# Selected configuration interaction with a rigorous bound on everything left out: 8 electrons in 6 orbitals of cis-dichloroethylene

cis-dichloroethylene (C₂H₂Cl₂, SMILES Cl/C=C\Cl, with its heavy atoms numbered from the left). It lies in the yz plane. Bond lengths in Å: C2–C3 1.32; C2–H5 1.08. We keep 8 electrons in 6 localized RHF/6-31G* orbitals, and freeze the other 40. Filled in the mean field: 1 = σ(C2–H5), 2 = px(Cl1), 3 = p(Cl1), 4 = πx(C2–C3). Empty: 5 = πx*(C2–C3), 6 = σ*(C2–H5). The exchange integrals (pq|pq) listed below are rounded up, to keep the repulsion positive.

H = Σ h_pq E_pq + ½ Σ (pq|rs) (E_pq E_rs − δ_qr E_ps), where E_pq = a†_p↑ a_q↑ + a†_p↓ a_q↓. It is defined by these rounded integrals, in millihartree, with h_pq = h_qp and (pq|rs) = (qp|rs) = (rs|pq). Any others are zero.
h11 = −3165, h22 = −2843, h33 = −2852, h44 = −2574, h55 = −2295, h66 = −2209, h13 = 55, h16 = −272, h24 = −120, h25 = 29, h36 = 2, h45 = −366
(11|11) = 708, (11|22) = 241, (11|33) = 244, (11|44) = 379, (11|55) = 396, (11|66) = 650, (22|22) = 518, (22|33) = 465, (22|44) = 234, (22|55) = 245, (22|66) = 238, (33|33) = 528, (33|44) = 229, (33|55) = 239, (33|66) = 241, (44|44) = 468, (44|55) = 465, (44|66) = 371, (55|55) = 486, (55|66) = 387, (66|66) = 650
(12|12) = 1, (13|13) = 3, (14|14) = 19, (15|15) = 27, (16|16) = 157, (23|23) = 29, (24|24) = 6, (25|25) = 16, (26|26) = 1, (35|35) = 2, (36|36) = 4, (45|45) = 136, (46|46) = 13, (56|56) = 19
(11|13) = 11, (11|16) = 14, (11|24) = 16, (11|25) = 23, (11|36) = −19, (11|45) = 113, (22|13) = −7, (22|16) = 31, (22|24) = 10, (22|25) = −47, (22|36) = 14, (22|45) = 42, (33|13) = −8, (33|16) = 28, (33|24) = 9, (33|25) = −39, (33|36) = 19, (33|45) = 39, (44|16) = 76, (44|24) = −1, (44|25) = 35, (44|36) = −9, (55|13) = −1, (55|16) = 86, (55|24) = −1, (55|25) = 36, (55|36) = −8, (66|13) = 10, (66|16) = −11, (66|24) = 15, (66|25) = 22, (66|36) = −21, (66|45) = 107
(12|14) = 2, (12|15) = 3, (12|23) = −1, (12|46) = 2, (12|56) = 2, (13|16) = −7, (13|24) = −1, (13|45) = −1, (14|15) = 21, (14|23) = −1, (14|26) = 1, (14|46) = 13, (14|56) = 16, (15|23) = −1, (15|26) = 2, (15|46) = 15, (15|56) = 19, (16|24) = 5, (16|25) = 7, (16|36) = 6, (16|45) = 38, (23|26) = 2, (23|35) = −5, (23|46) = −1, (23|56) = −1, (24|36) = −1, (24|45) = 21, (25|36) = −4, (25|45) = −6, (26|46) = 1, (26|56) = 2, (36|45) = −2, (46|56) = 14

Proved bounds are rounded outwards, and the gaps between them come from the printed numbers. Means, estimates and other approximate numbers below are rounded one at a time, so a list of them can miss its exact total in the last digit, and one that shows as zero may just be small.

Let E be the lowest energy of 8 electrons with total spin 0. Diagonalizing H among a few configurations gives an upper bound, and second-order perturbation theory estimates what the others add. The aim is to turn that estimate into a lower bound, without using any matrix element between two of the others. Write n1 = E_11, T12 = E_12 + E_21 and so on.

## A cheap bound that depends only on the occupations

Let δn = n − (2, 2, 2, 2, 0, 0), and let X_pq be δn_p for p = q and T_pq for p < q. Let W = ½ Σ (pq|rs) X_pq X_rs, summed over p ≤ q and r ≤ s. Then H − W is a one-electron operator, which is h plus the mean field's Hartree potential, less its Hartree energy and the self-interaction ½ Σ (pr|rq) E_pq:
H − W = −13950 − 478.5 δn1 − 212.5 δn2 − 203 δn3 − 275 δn4 + 52 δn5 + 369 δn6 + 43 T13 + 8.5 T16 − 55 T24 − 32 T25 + 15.5 T36 + 4.5 T45
Completing the square on each T in W leaves a screened repulsion between the δn alone. Rounded, with its diagonal lowered until an exact Cholesky factorization shows that W − W′ is a sum of squares, it is
W′ = 237.5 δn1² + 170 δn2² + 182 δn3² + 177.5 δn4² + 181.5 δn5² + 212 δn6² + 320 δn1 δn2 + 346 δn1 δn3 + 303 δn1 δn4 + 325 δn1 δn5 + 426 δn1 δn6 + 311 δn2 δn3 + 327 δn2 δn4 + 337 δn2 δn5 + 321 δn2 δn6 + 321 δn3 δn4 + 327 δn3 δn5 + 348 δn3 δn6 + 349 δn4 δn5 + 307 δn4 δn6 + 330 δn5 δn6
Squaring a_p ± a_q and its adjoint shows that ±T_pq is at most n_p + n_q, at most 4 − n_p − n_q, and so at most 2. Bound each T in H − W by the first of these if the mean field puts fewer than two electrons in p and q, by the second if it puts more, and otherwise by 2. Then H ≥ M, where
M = −14071 − 435.5 δn1 − 157.5 δn2 − 160 δn3 − 220 δn4 + 52 δn5 + 369 δn6 + W′

From here on, write the occupations in a row, and measure energies from that of the mean-field determinant 222200, which is −13594. M is −477 there, so it is a poor bound by itself. But it is positive for most occupations, and only five of the 90 ways to occupy the orbitals with this spin have M ≤ 0:
222200: −477, 222110: −195, 221210: −228.5, 212210: −253, 202220: 0

## Completing the square on the coupling

Let P project on some chosen occupations, with all their spin couplings, and Q on the rest. Take an energy L below the M of all the rest, and let D = Q (M − L) Q and C = Q H P. Then
H − L = (D + C)† D⁻¹ (D + C) + Q (H − M) Q + [P (H − L) P − C† D⁻¹ C].
The first two terms are nonnegative, so E ≥ L whenever the small matrix in brackets is. That matrix is second-order perturbation theory, with M in its denominators in place of the true energies. In each round below, the matrix in brackets was checked to be positive in exact arithmetic, and the upper bound, which is the lowest eigenvalue of PHP rounded up, was checked too. We stop if the two bounds differ by less than 1 millihartree plus 12% of the upper bound's size. Start with P as the occupations just listed.

## Round 1

P has five states. The upper bound is −0.1, and the highest L that works is −111.6. The lowest eigenvector x of the matrix in brackets has its main weights of about 1.00 on 222200.
For the main occupations outside P, the table shows the length v of the part of Hx that has them, the mean energy H̄ of that part, and how much it lowers the energy of x in perturbation theory and in the bound. The table has up to ten of them, those for which its last column is largest.

| occupations | v | H̄ | M | v²/(H̄ − L) | v²/(M − L) |
| --- | --- | --- | --- | --- | --- |
| 222020 | 136.7 | 688 | 107 | 23.4 | 85.5 |
| 222002 | 13.1 | 1786 | 1031 | 0.1 | 0.2 |
| 221201 | 2.7 | 863 | 98 | 0.0 | 0.0 |
| 212120 | 8.3 | 814 | 33 | 0.1 | 0.5 |
| 211211 | 7.0 | 1697 | 315 | 0.0 | 0.1 |
| 122111 | 66.5 | 1421 | 634 | 2.9 | 5.9 |
| 121202 | 8.5 | 1740 | 922 | 0.0 | 0.1 |
| 112211 | 10.5 | 1487 | 579 | 0.1 | 0.2 |
| 022220 | 27.0 | 1596 | 874 | 0.4 | 0.7 |
| 022202 | 156.9 | 1808 | 1226 | 12.8 | 18.4 |

Summed over everything outside P, with unrounded values, the energy of x is lowered by about 39.9 in perturbation theory and by 111.7 in the bound.
In the table, the difference is largest for 222020, so move that into P.

## Round 2

P has six states. The upper bound is −26.1, and the highest L that works is −58.9. The lowest eigenvector x of the matrix in brackets has its main weights of about 0.95 on 222200 and 0.04 on 222020.

| occupations | v | H̄ | M | v²/(H̄ − L) | v²/(M − L) |
| --- | --- | --- | --- | --- | --- |
| 222002 | 8.8 | 1786 | 1031 | 0.0 | 0.1 |
| 221201 | 2.9 | 863 | 98 | 0.0 | 0.1 |
| 212120 | 29.8 | 814 | 33 | 1.0 | 9.7 |
| 211211 | 8.2 | 1699 | 315 | 0.0 | 0.2 |
| 122111 | 56.3 | 1342 | 634 | 2.3 | 4.6 |
| 121202 | 8.3 | 1740 | 922 | 0.0 | 0.1 |
| 112211 | 13.2 | 1481 | 579 | 0.1 | 0.3 |
| 022220 | 22.0 | 1596 | 874 | 0.3 | 0.5 |
| 022202 | 153.3 | 1808 | 1226 | 12.6 | 18.3 |
| 022022 | 33.2 | 2496 | 1814 | 0.4 | 0.6 |

Summed over everything outside P, with unrounded values, the energy of x is lowered by about 16.9 in perturbation theory and by 34.4 in the bound.
In the table, the difference is largest for 212120, 122111 and 022202, so move those into P.

## Round 3

P has ten states. The upper bound is −41.9, and the highest L that works is −44.4. The lowest eigenvector x of the matrix in brackets has its main weights of about 0.95 on 222200 and 0.04 on 222020.

Summed over everything outside P, with unrounded values, the energy of x is lowered by about 1.4 in perturbation theory and by 2.4 in the bound.
The two bounds are now close, so stop here.

## Result

So −13638.4 ≤ E ≤ −13635.9 is proved for this Hamiltonian. The window is 2.5 millihartree wide, against the 41.9 by which the upper bound lies below the mean-field determinant. Diagonalizing in floating point gives E ≈ −13637.3, which isn't part of the proof.

# The same method for one C=N bond and one N–Cl σ bond of the cation C=[NH+]Cl

The cation CH₃ClN⁺ (SMILES C=[NH+]Cl). Bond lengths in Å: C–N 1.26; N–Cl 1.72. We keep 6 electrons in 6 localized RHF/6-31G orbitals, and freeze the other 26. Filled in the mean field: 1 = σ(C–N), 2 = σ(N–Cl), 3 = π(C–N). Empty: 4 = π*(C–N), 5 = σ*(N–Cl), 6 = σ*(C–N). The exchange integrals (pq|pq) listed below are rounded up, to keep the repulsion positive.

H = Σ h_pq E_pq + ½ Σ (pq|rs) (E_pq E_rs − δ_qr E_ps), where E_pq = a†_p↑ a_q↑ + a†_p↓ a_q↓. It is defined by these rounded integrals, in units of 5 millihartree, with h_pq = h_qp and (pq|rs) = (qp|rs) = (rs|pq). Any others are zero.
h11 = −852, h22 = −713, h33 = −674, h44 = −543, h55 = −517, h66 = −540, h12 = −37, h15 = 3, h16 = 79, h25 = −127, h26 = 7, h34 = 81, h56 = 1
(11|11) = 167, (11|22) = 94, (11|33) = 118, (11|44) = 108, (11|55) = 83, (11|66) = 146, (22|22) = 130, (22|33) = 93, (22|44) = 74, (22|55) = 111, (22|66) = 89, (33|33) = 111, (33|44) = 96, (33|55) = 81, (33|66) = 110, (44|44) = 107, (44|55) = 66, (44|66) = 109, (55|55) = 107, (55|66) = 79, (66|66) = 139
(12|12) = 6, (13|13) = 15, (14|14) = 5, (15|15) = 5, (16|16) = 33, (23|23) = 7, (24|24) = 3, (25|25) = 32, (26|26) = 4, (34|34) = 28, (35|35) = 4, (36|36) = 6, (45|45) = 3, (46|46) = 9, (56|56) = 4
(11|12) = 1, (11|15) = −5, (11|16) = −13, (11|25) = 31, (11|26) = −5, (11|34) = −9, (11|56) = 1, (22|12) = 7, (22|15) = 5, (22|16) = −21, (22|25) = 19, (22|26) = 1, (22|34) = −25, (22|56) = 1, (33|12) = 3, (33|15) = −1, (33|16) = −15, (33|25) = 28, (33|26) = −1, (33|34) = −18, (33|56) = 2, (44|15) = −2, (44|16) = 4, (44|25) = 20, (44|26) = −3, (44|34) = 6, (55|12) = 4, (55|15) = 4, (55|16) = −18, (55|25) = 7, (55|26) = 1, (55|34) = −21, (55|56) = 2, (66|15) = −4, (66|16) = −6, (66|25) = 29, (66|26) = −4, (66|34) = −4, (66|56) = 2
(12|15) = 4, (12|16) = −3, (12|25) = 3, (12|26) = −3, (12|34) = −3, (12|56) = −3, (13|14) = −1, (13|23) = 4, (13|24) = −3, (13|35) = 2, (13|36) = −3, (13|45) = −2, (13|46) = 9, (14|23) = −2, (14|24) = 1, (14|35) = −1, (14|36) = 5, (14|45) = 1, (14|46) = 2, (15|16) = −1, (15|25) = −1, (15|26) = −2, (15|34) = −1, (15|56) = −3, (16|25) = −12, (16|26) = −2, (16|34) = 23, (16|56) = −3, (23|24) = −4, (23|35) = 4, (23|36) = −2, (23|45) = −3, (23|46) = 2, (24|35) = −3, (24|36) = 1, (24|45) = 2, (24|46) = −2, (25|34) = −11, (25|56) = 2, (26|34) = −3, (26|56) = 3, (34|56) = −3, (35|36) = −1, (35|45) = −2, (35|46) = 1, (36|45) = 1, (45|46) = −1

Let E be the lowest energy of 6 electrons with total spin 0.

## A cheap bound that depends only on the occupations

Let δn = n − (2, 2, 2, 0, 0, 0), and let X_pq be δn_p for p = q and T_pq for p < q. Let W = ½ Σ (pq|rs) X_pq X_rs, summed over p ≤ q and r ≤ s. Then H − W is a one-electron operator, which is h plus the mean field's Hartree potential, less its Hartree energy and the self-interaction ½ Σ (pr|rq) E_pq:
H − W = −3026 − 209.5 δn1 − 170 δn2 − 115.5 δn3 − 64.5 δn4 − 44.5 δn5 + 52.5 δn6 − 20 T12 − 6 T16 + 9.5 T25 + T26 − 13.5 T34 + 8.5 T56
Completing the square on each T in W leaves a screened repulsion between the δn alone. Rounded, with its diagonal lowered until an exact Cholesky factorization shows that W − W′ is a sum of squares, it is
W′ = 56.5 δn1² + 49.5 δn2² + 39.5 δn3² + 42 δn4² + 42.5 δn5² + 48 δn6² + 83 δn1 δn2 + 84 δn1 δn3 + 82 δn1 δn4 + 80 δn1 δn5 + 101 δn1 δn6 + 71 δn2 δn3 + 73 δn2 δn4 + 89 δn2 δn5 + 80 δn2 δn6 + 80 δn3 δn4 + 68 δn3 δn5 + 80 δn3 δn6 + 71 δn4 δn5 + 82 δn4 δn6 + 76 δn5 δn6
Squaring a_p ± a_q and its adjoint shows that ±T_pq is at most n_p + n_q, at most 4 − n_p − n_q, and so at most 2. Bound each T in H − W by the first of these if the mean field puts fewer than two electrons in p and q, by the second if it puts more, and otherwise by 2. Then H ≥ M, where
M = −3086 − 189.5 δn1 − 150 δn2 − 115.5 δn3 − 64.5 δn4 − 53 δn5 + 44 δn6 + W′

From here on, write the occupations in a row, and measure energies from that of the mean-field determinant 222000, which is −2906. M is −180 there, so it is a poor bound by itself. But it is positive for most occupations, and only 13 of the 141 ways to occupy the orbitals with this spin have M ≤ 0:
222000: −180, 221100: −127.5, 221010: −103.5, 221001: −13, 220200: −72, 220110: −49, 212100: −76, 212010: −80, 211200: −21.5, 211110: −26.5, 211020: −4.5, 122100: −38.5, 122010: −24.5

## Completing the square on the coupling

In each round below, the matrix in brackets was checked to be positive in exact arithmetic, and the upper bound, which is the lowest eigenvalue of PHP rounded up, was checked too. Start with P as the occupations just listed.

## Round 1

P has 14 states. The upper bound is −5.95, and the highest L that works is −38.40. The lowest eigenvector x of the matrix in brackets has its main weights of about 0.97 on 222000.

| occupations | v | H̄ | M | v²/(H̄ − L) | v²/(M − L) |
| --- | --- | --- | --- | --- | --- |
| 220020 | 3.67 | 212.0 | 1 | 0.05 | 0.34 |
| 220002 | 4.96 | 362.0 | 169 | 0.06 | 0.12 |
| 211101 | 6.41 | 353.5 | 84 | 0.10 | 0.34 |
| 202020 | 33.00 | 285.0 | 26 | 3.37 | 16.91 |
| 201120 | 4.64 | 390.0 | 80.5 | 0.05 | 0.18 |
| 122001 | 4.68 | 309.0 | 57 | 0.06 | 0.23 |
| 121101 | 40.56 | 411.0 | 113.5 | 3.66 | 10.83 |
| 112011 | 22.84 | 473.4 | 156 | 1.02 | 2.68 |
| 022020 | 5.05 | 500.0 | 169 | 0.05 | 0.12 |
| 022002 | 32.62 | 566.0 | 301 | 1.76 | 3.14 |

Summed over everything outside P, with unrounded values, the energy of x is lowered by about 10.43 in perturbation theory and by 35.51 in the bound.
In the table, the difference is largest for 202020 and 121101, so move those into P.

## Round 2

P has 17 states. The upper bound is −12.38, and the highest L that works is −20.13. The lowest eigenvector x of the matrix in brackets has its main weights of about 0.95 on 222000 and 0.02 on 220200.

| occupations | v | H̄ | M | v²/(H̄ − L) | v²/(M − L) |
| --- | --- | --- | --- | --- | --- |
| 220020 | 2.98 | 212.0 | 1 | 0.04 | 0.42 |
| 220002 | 5.82 | 362.0 | 169 | 0.09 | 0.18 |
| 211101 | 7.29 | 360.2 | 84 | 0.14 | 0.51 |
| 210210 | 3.46 | 342.0 | 30 | 0.03 | 0.24 |
| 200220 | 9.21 | 465.0 | 138 | 0.17 | 0.54 |
| 120201 | 9.08 | 484.0 | 173 | 0.16 | 0.43 |
| 112020 | 4.88 | 344.0 | 74.5 | 0.07 | 0.25 |
| 112011 | 16.42 | 469.0 | 156 | 0.55 | 1.53 |
| 101121 | 8.41 | 702.3 | 319.5 | 0.10 | 0.21 |
| 022002 | 29.75 | 566.0 | 301 | 1.51 | 2.76 |

Summed over everything outside P, with unrounded values, the energy of x is lowered by about 3.24 in perturbation theory and by 7.92 in the bound.
In the table, the difference is largest for 220020, 211101, 200220, 120201, 112011 and 022002, so move those into P.

## Round 3

P has 25 states. The upper bound is −14.89, and the highest L that works is −16.55. The lowest eigenvector x of the matrix in brackets has its main weights of about 0.94 on 222000 and 0.02 on 220200.

Summed over everything outside P, with unrounded values, the energy of x is lowered by about 0.72 in perturbation theory and by 1.79 in the bound.
The two bounds are now close, so stop here.

## Result

So −2922.55 ≤ E ≤ −2920.89 is proved for this Hamiltonian. The window is 1.66 wide (about 8.3 millihartree), against the 14.89 by which the upper bound lies below the mean-field determinant. Diagonalizing in floating point gives E ≈ −2921.55, which isn't part of the proof.